The ground-state spin of spins 1/2 on a triakis octahedron

All 14 sites have spin s = 1/2. H = Σ J Sᵢ·Sⱼ over 36 bonds:
J = 4 on 2–4, 2–6, 2–8, 2–12, 4–6, 4–10, 4–12, 6–8, 6–10, 8–10, 8–12, 10–12
J = 1 on the path 1–2–…–13, 1–4, 1–12, 2–7, 2–14, 3–6, 4–13, 5–10, 6–9, 8–11, 8–14, 10–13, 12–14
Without diagonalizing, which total spin from 0 to 7 has the least energy E(S)? M is the total Sᶻ.

Bounds are rounded outwards (lower ones down, upper ones up). Differences and the percentage come from the printed bounds.

Lieb–Mattis fails on the loop 1–2–4–1, with its 3 antiferromagnetic bonds. A best collinear state turns 2, 4, 8, 10 down and frustrates 12 bonds, for an energy −18 + 2×6 = −6 and |M| = 3. Others tie with it at |M| = 0.

S(A) sums the spins on the sites A, and a ⊗ b → c gives the sizes of two spins and of their sum. In a coupled state Sᵢ acts as gᵢS(A) (projection theorem), with g = 1 at first. Joining A to B adds the energy K times the product S(A)·S(B), where K = Σ J gᵢgⱼ over the bonds between them:
  Align S(2,10) to 1: g = 1/2.
  Align S(4,8) to 1: g = 1/2.
  Align S(6,12) to 1: g = 1/2.
  S₃ with S₁₄, 1/2 ⊗ 1/2 → 0: product (0 − 0.75 − 0.75)/2 = −0.75, K = 0, energy 0.
  S₇ with S₁₃, 1/2 ⊗ 1/2 → 0: product (0 − 0.75 − 0.75)/2 = −0.75, K = 0, energy 0.
  S₉ with S₁₁, 1/2 ⊗ 1/2 → 0: product (0 − 0.75 − 0.75)/2 = −0.75, K = 0, energy 0.
  S(4,8) with S(6,12), 1 ⊗ 1 → 1: product (2 − 2 − 2)/2 = −1, K = 4×4×(1/2)×(1/2) = 4, energy −4; g scales by 1/2 and 1/2.
  S₁ with S₅, 1/2 ⊗ 1/2 → 0: product (0 − 0.75 − 0.75)/2 = −0.75, K = 0, energy 0.
  S(2,10) with S(4,6,8,12), 1 ⊗ 1 → 0: product (0 − 2 − 2)/2 = −2, K = 8×4×(1/4)×(1/2) = 4, energy −8.
So min E ≤ −4 − 8 = −12, with S = 0. A matrix-product state certifies E(0) ≤ −12.492. Any sector with a lower bound above that is out.

Split H − 4M into solvable pieces and their symmetry images, whose minima add up to a lower bound. M′ is a piece's own M:
  0.5 S(2,4,6)² is least at spin 1/2: 0.5×0.75 = 0.375 [8 images]
  0.5 S(1,2,4,12)² − M′ is least at spin 0: 0.5×0 − 1×0 = 0 [8 images]
Bonds in several pieces get their full J: 4×1 = 4 on 2–4 (and bonds equivalent by symmetry). The pieces' fields total 1 on 1, 3, 5, 7, 9, 11, 13, 14; 4×1 = 4 on 2, 4, 6, 8, 10, 12. The field missing on single spins costs at most 8×3×(1/2) = 12. Subtract the squares' s(s+1) terms, 21. The sum is 8×0.375 − 12 − 21 = −30, so at M = S, E(S) ≥ −30 + 4S. That reaches −12.492 at S ≈ 4.38, and excludes S ≥ 5.

A moment bound minimizes ⟨H⟩ requiring only ⟨O†O⟩ ≥ 0 for spin polynomials O of a given degree (at degree 3, scalars and vectors on connected sites), and that S² acts as S(S+1) in the moments used. Optimality adds two facts about a sector's lowest state: ⟨[H, Sᵢ·Sⱼ×Sₖ]⟩ = 0, and ⟨[O, [H, O]]⟩ ≥ 0 for O = Σ c Sᵢ·Sⱼ. Certified bounds on E(S) (costs are for S = 0), with a dash where one wasn't run:
S | multiplets | degree 1 (7 moments, <0.1 s) ≥ | degree 2 (102, <0.1 s) ≥ | + optimality (102, 0.2 s) ≥ | + degree 3 (709, 2 s) ≥ | trial ≤
0 | 429 | −19.501 | −12.779 | −12.662 | −12.506 | −12.492
1 | 1001 | −19.501 | −12.787 | −12.692 | −12.478 | −12.413
2 | 1001 | −19.501 | −12.743 | −12.675 | −12.411 | −12.339
3 | 637 | −19.501 | −12.636 | −12.576 | −12.291 | –
4 | 273 | −19.501 | −12.136 | – | – | –
The spins not listed are already excluded.

Degree 1 removes none; degree 2 removes S = 4; optimality removes none; degree 3 removes S = 1, 2 and 3. E(0) is enclosed to 0.014 (0.11% of 12.492). So the ground state has S = 0. The lowest level of another spin lies between −12.478 + 12.492 = 0.014 and −12.413 + 12.506 = 0.093 higher. In H − hM, no higher spin crosses before h = 0.014.

Uncertified, symmetrized ⟨Sᵢ·Sⱼ⟩ at S = 0 in the last relaxation (trial state in brackets), for one bond of each symmetry class: −0.05 (−0.05) on 1–2, −0.24 (−0.24) on 2–4.